Free energy of the spin-½ Heisenberg antiferromagnet on the bilayer Lieb lattice with two types of bond at T = 6

The infinite bilayer Lieb lattice has sites A to F in each cell (x,y). With a bare letter meaning cell 0, the bonds of type 1 are the translates of A–C, A–C(−1,0), A–E, A–E(0,−1), B–D, B–D(−1,0), B–F, B–F(0,−1), C–D and E–F; those of type 2 are the translates of A–B. Each site has Pauli matrices σ = (X, Y, Z), and H is the sum of σᵢ·σⱼ over bonds of type 1 and 2 σᵢ·σⱼ over bonds of type 2. Bound f = −T ln tr e^(−H/T) per site.

Bounds are rounded outwards (lower ones down, upper ones up). Gaps and their scale Δ come from the printed numbers, and Δ is rounded up.

Cover the lattice with copies of a tile of N sites. The product of their Gibbs states gives Nf ≤ −T ln tr e^(−H_tile/T) + ⟨cut bonds⟩ (Gibbs–Bogoliubov). For a lower bound, put bonds related by H's symmetries in one class, and divide each coupling in the tile by the share of its class that the tiles keep. H is then the mean of that tiling's symmetric images, and as f is concave in H, Nf is at least the scaled tile's free energy.

The tile 1 = A, 2 = B, 3 = C, 4 = D, 5 = E, 6 = F has these levels.
total spin 0: −10 − 2√5, −10 + 2√5, −4, 0 (×2)
total spin 1: the characteristic polynomial has the factor E³ + 10E² − 24E − 160, and the levels are −10.853, −3 − √33, −6, −3.437, −2, 0 (×2), −3 + √33, 4.290
total spin 2: −1 − √17, 2 (×2), −1 + √17, 6
total spin 3: 8
With them unrounded, the trace is e^(2.41) + 3e^(1.81) + 3e^(1.46) + 3e^(1) + e^(0.92) + … ≈ 101.403, and the cut bonds average zero, so f ≤ −4.6191. Scaling 1–3, 2–4, 1–5, 2–6 by 2 makes the trace e^(3.47) + 3e^(2.82) + 3e^(1.82) + 3e^(1.61) + e^(4/3) + … ≈ 173.9555, so f ≥ −5.1588.

These are the bounds from the tiles found to keep the most squared coupling, with times that leave out that search.
N | bonds kept | f ≥ | f ≤ | time
6 | 7 of 11 | −5.1588 | −4.6191 | 0.03 s
12 | 16 of 22 | −4.9998 | −4.6602 | 3 s

Now order the sites by y, then x, then letter. Give each a shield, a few earlier sites, and let h be its bonds to earlier sites. By strong subadditivity, f is at least the mean over sites of ⟨h⟩ − T[S(site and shield) − S(shield)]. Each term alone is at least −T ln λmax(R), where R is e^(−h/T) traced over the site.
A has the earlier neighbours C(−1,0), E(0,−1), and R has eigenvalues 2.000, 2.254 (×3). Its shield then grows by D(−1,0), F(0,−1), E(1,−1), F(1,−1).
B has the earlier neighbours A, D(−1,0), F(0,−1), and R has eigenvalues 2.145 (×2), 2.434 (×2), 2.999 (×4). Its shield then grows by F(1,−1), E(1,−1), F(−1,0).
C has the earlier neighbour A, and R = 2.094. Its shield then grows by E(1,−1), B, F(1,−1), E(2,−1), F(2,−1).
D has the earlier neighbours C, B, and R has eigenvalues 2.000, 2.254 (×3). Its shield then grows by F(1,−1), E(1,−1), F(2,−1), E(2,−1).
E has the earlier neighbour A, and R = 2.094. Its shield then grows by B, E(−1,0), F(−1,0), E(−2,0), C.
F has the earlier neighbours E, B, and R has eigenvalues 2.000, 2.254 (×3). Its shield then grows by F(−1,0), E(−1,0), F(−2,0), D.
So −ln(2.254 × 2.999 × 2.094 × 2.254 × 2.094 × 2.254) gives f ≥ −5.02. The Markov entropy decomposition instead minimizes that mean over density matrices that agree wherever their images under H's symmetries overlap, with shields grown to k sites. Its gap to the best tiling's f ≤ −4.6602 is given relative to Δ = 0.650, the most that the best lower bound lets f lie below −T ln 2.
k | unknown averages | f ≥ | gap/Δ | time
1 | 8 | −4.9713 | 48% | 0.3 s
2 | 9 | −4.8518 | 29% | 0.2 s
3 | 33 | −4.8249 | 25% | 0.5 s
4 | 94 | −4.8115 | 23% | 1 s
5 | 432 | −4.8108 | 23% | 7 s
6 | 1533 | −4.8088 | 23% | 40 s

These are some uncertified averages in the density matrices that attain those bounds, with a dash where none of them holds the sites.
average | k = 1 | k = 2 | k = 6
⟨XX⟩ on A, C | −0.254 | −0.210 | −0.186
⟨XX⟩ on C, D | −0.245 | −0.212 | −0.201
⟨XX⟩ on A, B | −0.387 | −0.425 | −0.392
⟨ZZ⟩ on C(−1,0), E(0,−1) | 0.333 | 0.096 | 0.030
⟨ZZ⟩ on A, D(−1,0) | 0.315 | 0.163 | 0.079
⟨ZZ⟩ on A, E(1,−1) | – | −0.330 | −0.006

With translations as the only lattice symmetry, k = 4 gives −4.8135. For comparison, the high-temperature series −T ln 2 − (7/2)T⁻¹ − 3T⁻² + (77/12)T⁻³ is no bound. It is set beside the bounds on f here.
T | k = 4 ≥ | tiles ≤ | series
24 | −16.787 | −16.754 | −16.786
12 | −8.630 | −8.561 | −8.627
6 | −4.812 | −4.660 | −4.796
3 | −3.391 | −3.042 | −3.342
3/2 | −3.177 | −2.570 | −2.805